Symmetry sectors of the t–J model on two triangles that share a side

The bonds ⟨ij⟩ are 1–2, 1–3, 2–3, 2–4, 3–4. N electrons, at most one to a site, hop with amplitude −t and interact by Σ J(Sᵢ·Sⱼ − nᵢnⱼ/4). Enclose the lowest eigenvalue E₀, and find its symmetry, for
  (a) N = 2; t = −1; J = 2
  (b) N = 2; t = 1; J = 2
  (c) N = 2; t = 3; J = 2
  (d) N = 2; t = 3; J = 1 on 2–3 and 6 elsewhere

Bounds are rounded outwards (lower ones down, upper ones up), and the distance from E₀ to the levels of any other sector is rounded down.

(a) Label an empty site 0, and order the creation operators by site, ↑ before ↓. A symmetry relabels them, and reordering gives a sign. Take Sᶻ = 0, which every multiplet has. Split the 12 states by their signs under the site swap (1 4)(2 3), the site swap (1 4) and ↑ ↔ ↓. In a sector, the amplitudes of a few configurations fix the rest, and each row below gives Hψ at one of them.

Sector (+ + +), on ↑↓00: one level, 1.

Sector (+ + −), on ↑↓00, ↑00↓, 0↑↓0: [[−1, 1, 1], [4, 0, 0], [4, 0, −2]]. Its characteristic polynomial is x³ + 3x² − 6x − 8 = (x − 2)(x + 1)(x + 4). The lowest root is −4.

Sector (+ − +), on ↑↓00: one level, −1.

Sector (+ − −), on ↑↓00: one level, −3.

Sector (− + +), on ↑↓00, 0↑↓0: [[−1, −1], [−4, 0]]. Its polynomial is x² + x − 4. The lowest root is −1/2 − √17/2 ≈ −2.5616.

Sector (− + −), on ↑↓00: one level, −3.

Sector (− − +), on ↑↓00, ↑00↓: [[1, 1], [4, 0]]. Its polynomial is x² − x − 4. The lowest root is 1/2 − √17/2 ≈ −1.5616.

Sector (− − −), on ↑↓00: one level, −1.

So E₀ = −4, in sector (+ + −). Every level of the other sectors is at least 1.00 higher. Under ↑ ↔ ↓, total spin S has the sign (−1)^(N/2 − S), and only S = 0 and 1 occur. The spin is 0.

(b) Split the 12 states by their signs under the site swap (1 4)(2 3), the site swap (1 4) and ↑ ↔ ↓.

Sector (+ + +), on ↑↓00: one level, −1.

Sector (+ + −), on ↑↓00, ↑00↓, 0↑↓0: [[−3, −1, −1], [−4, 0, 0], [−4, 0, −2]]. Its polynomial is x³ + 5x² − 2x − 8. At x = −5.09 − u, it is −(u³ + 10.27u² + 24.8243u + 0.151…), which has no zero for u ≥ 0, and at x = −5.08 it has the other sign, about 0.095. So the lowest root lies between −5.09 and −5.08.

Sector (+ − +), on ↑↓00: one level, 1.

Sector (+ − −), on ↑↓00: one level, −1.

Sector (− + +), on ↑↓00, 0↑↓0: [[1, 1], [4, 0]]. Each diagonal entry, less the sizes of the rest of its row, gives the start of a Gershgorin disc: 0, −4. So no level is below −4.

Sector (− + −), on ↑↓00: one level, −1.

Sector (− − +), on ↑↓00, ↑00↓: [[−1, −1], [−4, 0]]. Gershgorin's discs start at −2, −4. So no level is below −4.

Sector (− − −), on ↑↓00: one level, −3.

So −5.09 ≤ E₀ ≤ −5.08, in sector (+ + −). Every level of the other sectors is at least 1.08 higher. The spin is 0.

(c) Split the 12 states by their signs under the site swap (1 4)(2 3), the site swap (1 4) and ↑ ↔ ↓.

Sector (+ + +), on ↑↓00: one level, −3.

Sector (+ + −), on ↑↓00, ↑00↓, 0↑↓0: [[−5, −3, −3], [−12, 0, 0], [−12, 0, −2]]. Its polynomial is x³ + 7x² − 62x − 72. At x = −11.76 − u, it is −(u³ + 28.28u² + 188.2528u + 1.17…), and at x = −11.75 it is about 0.70. So the lowest root lies between −11.76 and −11.75.

Sector (+ − +), on ↑↓00: one level, 3.

Sector (+ − −), on ↑↓00: one level, 1.

Sector (− + +), on ↑↓00, 0↑↓0: [[3, 3], [12, 0]]. Its polynomial is x² − 3x − 36. The lowest root is 3/2 − 3√17/2 ≈ −4.6847.

Sector (− + −), on ↑↓00: one level, 1.

Sector (− − +), on ↑↓00, ↑00↓: [[−3, −3], [−12, 0]]. Its polynomial is x² + 3x − 36. The lowest root is −3/2 − 3√17/2 ≈ −7.6847.

Sector (− − −), on ↑↓00: one level, −5.

So −11.76 ≤ E₀ ≤ −11.75, in sector (+ + −). Every level of the other sectors is at least 4.06 higher. The spin is 0.

(d) Split the 12 states by their signs under the site swap (1 4)(2 3), the site swap (1 4) and ↑ ↔ ↓.

Sector (+ + +), on ↑↓00: one level, −3.

Sector (+ + −), on ↑↓00, ↑00↓, 0↑↓0: [[−9, −3, −3], [−12, 0, 0], [−12, 0, −1]]. Its polynomial is x³ + 10x² − 63x − 36. At x = −14.25 − u, it is −(u³ + 32.75u² + 261.1875u + 1.26…), and at x = −14.24 it is about 1.34. So the lowest root lies between −14.25 and −14.24.

Sector (+ − +), on ↑↓00: one level, 3.

Sector (+ − −), on ↑↓00: one level, −3.

Sector (− + +), on ↑↓00, 0↑↓0: [[3, 3], [12, 0]]. Gershgorin's discs start at 0, −12. So no level is below −12.

Sector (− + −), on ↑↓00: one level, −3.

Sector (− − +), on ↑↓00, ↑00↓: [[−3, −3], [−12, 0]]. Gershgorin's discs start at −6, −12. So no level is below −12.

Sector (− − −), on ↑↓00: one level, −9.

So −14.25 ≤ E₀ ≤ −14.24, in sector (+ + −). Every level of the other sectors is at least 2.24 higher. The spin is 0.